Borromean windows of AABB and its parts, in barrier-ringed wells

Particles move in the three-dimensional continuum at zero total momentum, with H = Σkᵢpᵢ² + gΣxᵢⱼ v(rᵢⱼ), p = −i∇ and v(r) = −exp(−r²) + 0.1 exp(−(r/2)²). Here k = ħ²/2m is 1 for A and 1/4 for B, and x is 0.8 for AA, 1 for AB and 0 for BB. Like particles are bosons. For AAB, ABB and AABB, numbered as written, bound the critical g above which H has negative spectrum. Which can be bound while none of their parts is?

Bounds are rounded outwards (lower ones down, upper ones up), which can only narrow a proved window. The table's ratios come from the printed bounds, and are also rounded outwards.

Counting nodes at zero energy shows that p² + gv first binds at g₀ ∈ [3.879, 3.8791]. So a pair binds at g₀(kᵢ + kⱼ)/x, which is in [9.697, 9.698] for AA and [4.848, 4.849] for AB.
If the kinetic energy T is at least Σaᵢⱼpᵢⱼ², with each pᵢⱼ conjugate to rᵢⱼ, then H ≥ 0 for g ≤ g₀ min(a/x). The naive shares (kᵢ + kⱼ)/(number of bodies − 1) drop each pair's overall motion, and Hall and Post's (kᵢ + kⱼ)(mᵢ + mⱼ)/Σm do not. Better still, take a simplex with squared edges Dᵢⱼ, put (Dⱼₗ − Dᵢₗ)/2Dᵢⱼ of each spectator's pₗ into pᵢⱼ, match T whenever pᵢ = −pⱼ and the rest vanish, and tune D until a is nearly proportional to x. Shares and their equations are exact rationals, used unrounded, and decimals of a/x are rounded down. In the other direction, a trial state has negative energy above g = ⟨T⟩/⟨−Σxv⟩.

AAB. For AA and AB, the naive a/x = (5/4, 5/8) gives 2.424, and Hall and Post's (5/6, 25/24) gives 3.232. Edges D₁₂ = 31 and D₁₃ = 20 give p₁₂ = (p₁ − p₂)/2 and p₁₃ = (p₁ − p₃)/2 − (11/40)p₂. Matching needs
a₁₂ + 1.2013 a₁₃ ≈ 2
(1/4) a₁₂ + 1.0506 a₁₃ ≈ 1.25
so T ≈ 0.7993 p₁₂² + 0.9996 (p₁₃² + p₂₃²). Now a/x ≥ (0.9990, 0.9995), and nothing binds up to 3.875. A Gaussian with ⟨r²⟩ ≈ (2.75, 1.83) has ⟨T⟩ ≤ 3.113 and ⟨Σxv⟩ ≤ −0.5926, so its energy is negative from g = 5.254.

ABB. For AB, the naive a/x = 5/8 gives 2.424, and Hall and Post's 25/36 gives 2.693. Edges D₁₂ = 301 and D₂₃ = 300 give p₁₂ = (p₁ − p₂)/2 − (1/602)p₃ and p₂₃ = (p₂ − p₃)/2. Matching needs
1.2517 a₁₂ + (1/4) a₂₃ ≈ 1.25
0.4967 a₁₂ + a₂₃ ≈ 0.5
so T ≈ 0.9978 (p₁₂² + p₁₃²) + 0.004415 p₂₃². Now a/x ≥ 0.9977, and nothing binds up to 3.870. A Gaussian with ⟨r²⟩ ≈ (1.99, 1.99) has ⟨T⟩ ≤ 2.262 and ⟨Σxv⟩ ≤ −0.4333, so its energy is negative from g = 5.221.

AABB. For AA and AB, the naive a/x = (5/6, 5/12) gives 1.616, and Hall and Post's (1/2, 5/8) gives 1.939. Edges D₁₂ = 94, D₁₃ = 69 and D₃₄ = 56 give p₁₂ = (p₁ − p₂)/2, p₁₃ = (p₁ − p₃)/2 − (25/138)p₂ − (13/138)p₄ and p₃₄ = (p₃ − p₄)/2. Matching needs
a₁₂ + 1.8559 a₁₃ ≈ 2
(1/4) a₁₂ + 1.4623 a₁₃ + (1/4) a₃₄ ≈ 1.25
0.6587 a₁₃ + a₃₄ ≈ 0.5
so T ≈ 0.6086 p₁₂² + 0.7497 (p₁₃² + p₁₄² + p₂₃² + p₂₄²) + 0.006173 p₃₄². Now a/x ≥ (0.7607, 0.7497), and nothing binds up to 2.908. A Gaussian with ⟨r²⟩ ≈ (2.57, 1.92, 1.57) has ⟨T⟩ ≤ 4.062 and ⟨Σxv⟩ ≤ −1.031, so its energy is negative from g = 3.940.

Sums of correlated Gaussians (their number and time in brackets) give upper bounds. The last column is the critical g relative to the g at which one of the cluster's pairs first binds, so it is at most 1.
cluster | critical g ≥ | ≤, small basis | ≤, large basis | ratio
AAB | 3.875 | 4.459 (8, 0.2 s) | 4.448 (32, 1.2 s) | [0.799, 0.918]
ABB | 3.870 | 4.398 (8, 0.2 s) | 4.390 (32, 1.3 s) | [0.798, 0.906]
AABB | 2.908 | 3.522 (10, 0.5 s) | 3.519 (48, 9.6 s) | [0.599, 0.726]
AAB is bound with no bound part for 4.448 < g ≤ 4.848. ABB is bound with no bound part for 4.390 < g ≤ 4.848. AABB is bound with no bound part for 3.519 < g ≤ 3.870.